Frustrating spins 1/2 and 1 on a vertex-sharing pair of tetrahedra

Sites 1, 2, 3 have spin s = 1; sites 4, 5, 6, 7 have spin s = 1/2. H = Σ J Sᵢ·Sⱼ over 12 bonds:
J = 4 on 1–3, 1–4, 2–3, 2–4, 4–5, 4–6, 4–7
J = −1 on 5–6
J = x on 1–2, 3–4, 5–7, 6–7
As x rises from 0, bound the first point x* at which the ground state's total spin changes.

Bounds are rounded outwards (lower ones down, upper ones up), and the intercepts and slopes of the states' lines are rounded up. Percentages come from the printed bounds.

Write H = A + xB. For x ≤ 0, Lieb–Mattis applies to the sublattices {1,2,5,6,7} and {3,4}, of spins 2×1 + 3×1/2 = 7/2 and 1 + 1/2 = 3/2, so S = 2. Let E be the lowest energy with S = 2, and F that of the other 5 sectors. Certified diagonalization (<0.1 s) gives, at x = 0:
S | multiplets | energy ≥ | slope ⟨B⟩ ≤
0 | 13 | −17.251 | 0.501
1 | 30 | −19.070 | 0.476
2 | 29 | −20.877 | 1.943
3 | 17 | −13.558 | 1.783
4 | 6 | −2.216 | 1.607
5 | 1 | 14.749 | 2.001

Split B into solvable pieces, with S(…) summing spins:
  S₇·S(5,6) ≥ −(1/2)×(1 + 1) = −1
  S₁·S₂ ≥ −1×(1 + 1) = −2
  S₃·S₄ ≥ −(1/2)×(1 + 1) = −1
So B ≥ −1 − 2 − 1 = −4. By Weyl, F ≥ −19.07 − 4x while E's state at x = 0 gives E ≤ −20.876 + 1.943x, so x* ≥ 1.806/5.943 ≥ 0.303.

E and F are concave, so they lie above their chords and below their states' lines ⟨A⟩ + x⟨B⟩. The spin holds while one of E's lines is under F's chords, and has changed once one of F's lines is under E's chords. A coarse scan first finds the spin changed at x = 1.5, so start there.
x = 1.5: E ≥ −17.978 with line −20.858 + 1.922x, and F ≥ −18.364 (S = 1) with line −19.059 + 0.465x.
  −20.858 + 1.922x minus F's chord is −1.788 at 0 and 0.389 at 1.5, so x* ≥ 1.5×1.788/2.177 ≥ 1.2319.
  −19.059 + 0.465x minus E's chord is 1.818 at 0 and −0.3835 at 1.5, so x* ≤ 1.5×1.818/2.2015 ≤ 1.2388.
x = 1.235: E ≥ −18.4868 with line −20.865 + 1.9257x, and F ≥ −18.4866 (S = 1) with line −19.0631 + 0.4669x.
  [0, 1.235] is safe: at worst, at 1.235, −18.4867 < −18.4866.
  −20.865 + 1.9257x minus F's chord is −0.0001605 at 1.235 and 0.38755 at 1.5, so x* ≥ 1.235 + 0.265×0.0001605/0.3877105 ≥ 1.2351.
  −19.0631 + 0.4669x minus E's chord is 0.0003215 at 1.235 and −0.38475 at 1.5, so x* ≤ 1.235 + 0.265×0.0003215/0.3850715 ≤ 1.2353.

So 1.2351 ≤ x* ≤ 1.2353. The width is 0.016% of the lower end, and Weyl's bound reached 25% of that end. To first order in x, S = 1 would cross at (−19.07 + 20.877)/(1.943 − 0.476) ≈ 1.23. Classical spins start to cant near 1.33. Further diagonalization finds a ground state with S = 1 at x = 1.24, 1.5, 2 and 3; S = 0 at x = 5; S = 1 at x = 10.